Three-index conditions on a few orbitals: H₂NBO, (8e, 7o)

The model geometry is planar C2v, with these bond lengths in Å: B–O 1.21; B–N 1.39; each N–H 1.01. Angles: O–B–N 180°, H1–N–B 122°. H is the Coulomb Hamiltonian of 8 electrons in the 7 natural orbitals of a ¹A₁ CASSCF/cc-pVDZ solution, with 7 inner orbitals (5 a₁, 1 b₁, 1 b₂) kept full. This finite model is defined by its integrals in double precision, and its lower bounds say nothing about the continuum.

Orbitals (C2v labels; main atomic weights):
1 (a₁): on O; O 2s 78%, O 2p 12%
2 (a₁): σ(B–O); O 2p 72%, B 2p 13%
3 (b₁): π(B–O); O 2p 80%, B 2p 17%
4 (b₂): in-plane π(B–O); O 2p 75%, B 2p 24%
5 (b₂): in-plane π*(B–O); B 2p 61%, O 2p 21%, non-valence 16%
6 (b₁): π*(B–O, B–N); B 2p 55%, O 2p 16%, non-valence 23%
7 (a₁): σ*(B–O); B 2s 39%, O 2p 13%, B 2p 12%, non-valence 23%

The determinant Φ with occupations |2222000⟩ lies at −155.2509 hartree. E is H's lowest singlet eigenvalue, in millihartree (mEh) from there, and −E will be called the correlation energy. On which orbitals must T1 and T2′ be imposed to mend the DQG lower bound?

Energy bounds are rounded outwards (lower ones down, upper ones up). The gaps and percentages that follow come from the printed numbers.

⟨H⟩ is linear in the one- and two-electron density matrices (the moments), so its minimum under conditions that every state obeys is a lower bound, here certified in interval arithmetic. The minimizing moments are called the optimum. With annihilators a, occupations n = a†a and their total N, ⟨B†B⟩ ≥ 0 for any linear combination B of monomials aa (D), a†a† (Q) or a†a (G). For aaa (T1) or a†aa (T2), the three-electron terms cancel in ⟨B†B + BB†⟩ ≥ 0. T2′ is ⟨B†B + CC†⟩ ≥ 0, where C is of type a†aa and B adds single annihilators to it. The moments are spin-invariant, and obey the sum rules ⟨X(N − 8)⟩ = ⟨XS_z⟩ = 0 for X = 1 or a†a.

Full CI (142 ¹A₁ functions) gives a state Ψ with the leading weights |2222000⟩ 0.954, |2211110⟩ 0.012, |2220200⟩ 0.0088, |2121101⟩ 0.0070, |2202020⟩ 0.0065, |2112011⟩ 0.0063 and occupations 1.998, 1.979, 1.966, 1.961, 0.040, 0.034, 0.022. Ψ proves E ≤ −115.412 and is numerically exact, so a lower bound's gap to that is its own slack. DQG gives E ≥ −119.75 in 0.2 s, a gap of 4.338 mEh, or 3.8% of the correlation energy.

Restricted to k orbitals, T1 and T2′ are matrices with one row for each operator, or k(2k² − k + 1) spin-adapted rows. The DQG optimum, with (uncertified) occupations 1.997, 1.977, 1.964, 1.958, 0.043, 0.036, 0.023, violates them by over 10⁻⁵ on 5 of the 21 pairs, 23 of the 35 triples and 35 of the 35 quadruples of orbitals. An eigenvalue is the least value of a condition's mean square over B with coefficients of norm 1. Each line below adds the conditions on one of the most violated sets to DQG, or on all sets of a size at once, as separate matrices.
orbitals | rows | lowest eigenvalue | E ≥ | DQG gap closed
{1,7} | 14 | −0.00044 | −119.66 | 2.1%
{1,2} | 14 | −0.00039 | −119.71 | 0.9%
{1,2,7} | 48 | −0.00098 | −119.19 | 13%
{1,2,5} | 48 | −0.00046 | −119.61 | 3.2%
{1,6,7} | 48 | −0.00045 | −119.64 | 2.5%
{2,3,6,7} | 116 | −0.0012 | −119.57 | 4.1%
{1,2,5,7} | 116 | −0.0010 | −119.12 | 15%
{1,2,3,7} | 116 | −0.00099 | −119.11 | 15%
{1,2,4,7} | 116 | −0.00099 | −119.11 | 15%
all pairs | 294 | – | −119.49 | 6.0%
all triples | 1680 | – | −119.13 | 14%
all quadruples | 4060 | – | −118.68 | 25%

Now grow the best of those quadruples, 1 [on O], 2 [σ(B–O)], 3 [π(B–O)] and 7 [σ*(B–O)], by adding each time the orbital that exposes the lowest eigenvalue. The DQG optimum violates T1 on the set. Take B₁ = a₇↑a₂↑a₁↓ and B₂ = a₇↑a₂↓a₂↑ (braces are anticommutators).
rounded mean of | Ψ | DQG
{B₁†, B₁} = n₁↓n₂↑n₇↑ + (1−n₁↓)(1−n₂↑)(1−n₇↑) = 1 − n₁↓ − n₂↑ − n₇↑ + n₁↓n₂↑ + n₁↓n₇↑ + n₂↑n₇↑ | 0.00103 | 0.00075
{B₂†, B₂} = n₂↑n₂↓n₇↑ + (1−n₂↑)(1−n₂↓)(1−n₇↑) | 0.00090 | 0.00028
{B₁†, B₂} = −[n₂↑n₇↑ − (1−n₂↑)(1−n₇↑)]a†₁↓a₂↓ = (1 − n₂↑ − n₇↑)a†₁↓a₂↓ | 0.00033 | 0.00067
In the last column the cross term's size exceeds the Cauchy–Schwarz limit √(0.00075×0.00028) = 0.00046. For B = B₁ − B₂, ⟨B†B + BB†⟩ = 0.00075 + 0.00028 − 2×0.00067 = −0.00031, against 0.00127 in Ψ.
The DQG optimum violates T2′ on the set. For B = a†₁↓a₇↓a₁↑, {B†, B} = n₁↑(1−n₁↓)n₇↓ + (1−n₁↑)n₁↓(1−n₇↓) = n₁↓ − n₁↑n₁↓ + n₁↑n₇↓ − n₁↓n₇↓ has the mean 0.00018 in Ψ, but −0.00017 in that optimum. With 116 rows on {1,2,3,7} (0.3 s), E ≥ −119.11: 15% of the DQG gap is closed.

Adding orbital 4, 5 or 6 would expose an eigenvalue of −0.00053, −0.00056 or −0.0013, so 6 [π*(B–O, B–N)] is next. The previous optimum violates T1 on the enlarged set. Take B₁ = a₇↓a₇↑a₃↑ and B₂ = a₆↓a₆↑a₃↑.
rounded mean of | Ψ | optimum
{B₁†, B₁} = n₃↑n₇↑n₇↓ + (1−n₃↑)(1−n₇↑)(1−n₇↓) = 1 − n₃↑ − n₇↑ − n₇↓ + n₃↑n₇↑ + n₃↑n₇↓ + n₇↑n₇↓ | 0.0161 | 0.0171
{B₂†, B₂} = n₃↑n₆↑n₆↓ + (1−n₃↑)(1−n₆↑)(1−n₆↓) | 0.0008 | 0.0001
{B₁†, B₂} = [n₃↑ + (1−n₃↑)]a†₇↑a†₇↓a₆↓a₆↑ = a†₇↑a†₇↓a₆↓a₆↑ | 0.0020 | 0.0026
In the last column the cross term's size exceeds the Cauchy–Schwarz limit √(0.0171×0.0001) = 0.0013. For B = B₁ − 5B₂, ⟨B†B + BB†⟩ = 0.0171 + 25×0.0001 − 10×0.0026 = −0.0064, against 0.0161 in Ψ.
The previous optimum violates T2′ on the enlarged set. Take B₁ = a†₃↓a₆↑a₁↑ and B₂ = a†₁↓a₇↑a₁↑.
rounded mean of | Ψ | optimum
{B₁†, B₁} = n₁↑(1−n₃↓)n₆↑ + (1−n₁↑)n₃↓(1−n₆↑) = n₃↓ − n₁↑n₃↓ + n₁↑n₆↑ − n₃↓n₆↑ | 0.00828 | 0.00891
{B₂†, B₂} = n₁↑(1−n₁↓)n₇↑ + (1−n₁↑)n₁↓(1−n₇↑) | 0.00022 | 0.00013
{B₁†, B₂} = −[n₁↑ + (1−n₁↑)]a†₁↓a†₆↑a₇↑a₃↓ = −a†₁↓a†₆↑a₇↑a₃↓ | −0.00080 | −0.00151
In the last column the cross term's size exceeds the Cauchy–Schwarz limit √(0.00891×0.00013) = 0.00108. For B = B₁ + 5B₂, ⟨B†B + BB†⟩ = 0.00891 + 25×0.00013 − 10×0.00151 = −0.00294, against 0.00578 in Ψ. With 230 rows on {1,2,3,6,7} (0.5 s), E ≥ −118.53: 28% of the DQG gap is closed.

Adding orbital 4 or 5 would expose an eigenvalue of −0.00040 or −0.00053, so 5 [in-plane π*(B–O)] is next. The previous optimum violates T1 on the enlarged set. Take B₁ = a₅↓a₅↑a₂↑, B₂ = a₆↓a₆↑a₂↑ and B₃ = a₇↓a₇↑a₂↑.
rounded mean of | Ψ | optimum
{B₁†, B₁} = n₂↑n₅↑n₅↓ + (1−n₂↑)(1−n₅↑)(1−n₅↓) = 1 − n₂↑ − n₅↑ − n₅↓ + n₂↑n₅↑ + n₂↑n₅↓ + n₅↑n₅↓ | 0.01600 | 0.01685
{B₂†, B₂} = n₂↑n₆↑n₆↓ + (1−n₂↑)(1−n₆↑)(1−n₆↓) | 0.01398 | 0.01524
{B₃†, B₃} = n₂↑n₇↑n₇↓ + (1−n₂↑)(1−n₇↑)(1−n₇↓) | 0.00076 | 0.00049
{B₁†, B₂} = [n₂↑ + (1−n₂↑)]a†₅↑a†₅↓a₆↓a₆↑ = a†₅↑a†₅↓a₆↓a₆↑ | 0.00205 | 0.00027
{B₁†, B₃} = [n₂↑ + (1−n₂↑)]a†₅↑a†₅↓a₇↓a₇↑ = a†₅↑a†₅↓a₇↓a₇↑ | 0.00227 | 0.00319
{B₂†, B₃} = [n₂↑ + (1−n₂↑)]a†₆↑a†₆↓a₇↓a₇↑ = a†₆↑a†₆↓a₇↓a₇↑ | 0.00196 | 0.00206
For B = B₁ + B₂ − 5B₃, the last column gives ⟨B†B + BB†⟩ = 0.01685 + 0.01524 + 25×0.00049 + 2×0.00027 − 10×0.00319 − 10×0.00206 = −0.00762, against 0.01078 in Ψ.
The previous optimum violates T2′ on the enlarged set. Take B₁ = a†₇↓a₅↑a₂↑, B₂ = a†₅↓a₆↑a₃↑ and B₃ = a†₅↓a₇↑a₂↑, with {B₁†, B₂} = 0.
rounded mean of | Ψ | optimum
{B₁†, B₁} = n₂↑n₅↑(1−n₇↓) + (1−n₂↑)(1−n₅↑)n₇↓ = n₇↓ + n₂↑n₅↑ − n₂↑n₇↓ − n₅↑n₇↓ | 0.01868 | 0.01959
{B₂†, B₂} = n₃↑(1−n₅↓)n₆↑ + (1−n₃↑)n₅↓(1−n₆↑) | 0.00088 | 0.00086
{B₃†, B₃} = n₂↑(1−n₅↓)n₇↑ + (1−n₂↑)n₅↓(1−n₇↑) | 0.00099 | 0.00059
{B₁†, B₃} = −[n₂↑ + (1−n₂↑)]a†₅↑a†₅↓a₇↓a₇↑ = −a†₅↑a†₅↓a₇↓a₇↑ | −0.00227 | −0.00319
{B₂†, B₃} = [(1−n₅↓) + n₅↓]a†₃↑a†₆↑a₇↑a₂↑ = a†₃↑a†₆↑a₇↑a₂↑ | 0.00037 | 0.00045
For B = B₁ − 2B₂ + 5B₃, the last column gives ⟨B†B + BB†⟩ = 0.01959 + 4×0.00086 + 25×0.00059 − 10×0.00319 − 20×0.00045 = −0.00312, against 0.01685 in Ψ. With 402 rows on {1,2,3,5,6,7} (0.8 s), E ≥ −118.31: 33% of the DQG gap is closed.

Orbital 4 [in-plane π(B–O)] comes last. With 644 rows on {1,2,3,4,5,6,7} (1.5 s), E ≥ −115.861: 90% of the DQG gap is closed, and 0.449 mEh (0.39% of the correlation energy) is left.

Leaving one orbital out loses part of the full gain, from DQG to T1 and T2′ on all orbitals:
orbital | occupation in Ψ | E ≥ | share of the full gain lost
1 [on O] | 1.998 | −118.81 | 76%
2 [σ(B–O)] | 1.979 | −118.92 | 79%
3 [π(B–O)] | 1.966 | −118.35 | 64%
4 [in-plane π(B–O)] | 1.961 | −118.31 | 63%
5 [in-plane π*(B–O)] | 0.040 | −118.33 | 63%
6 [π*(B–O, B–N)] | 0.034 | −118.37 | 65%
7 [σ*(B–O)] | 0.022 | −119.07 | 83%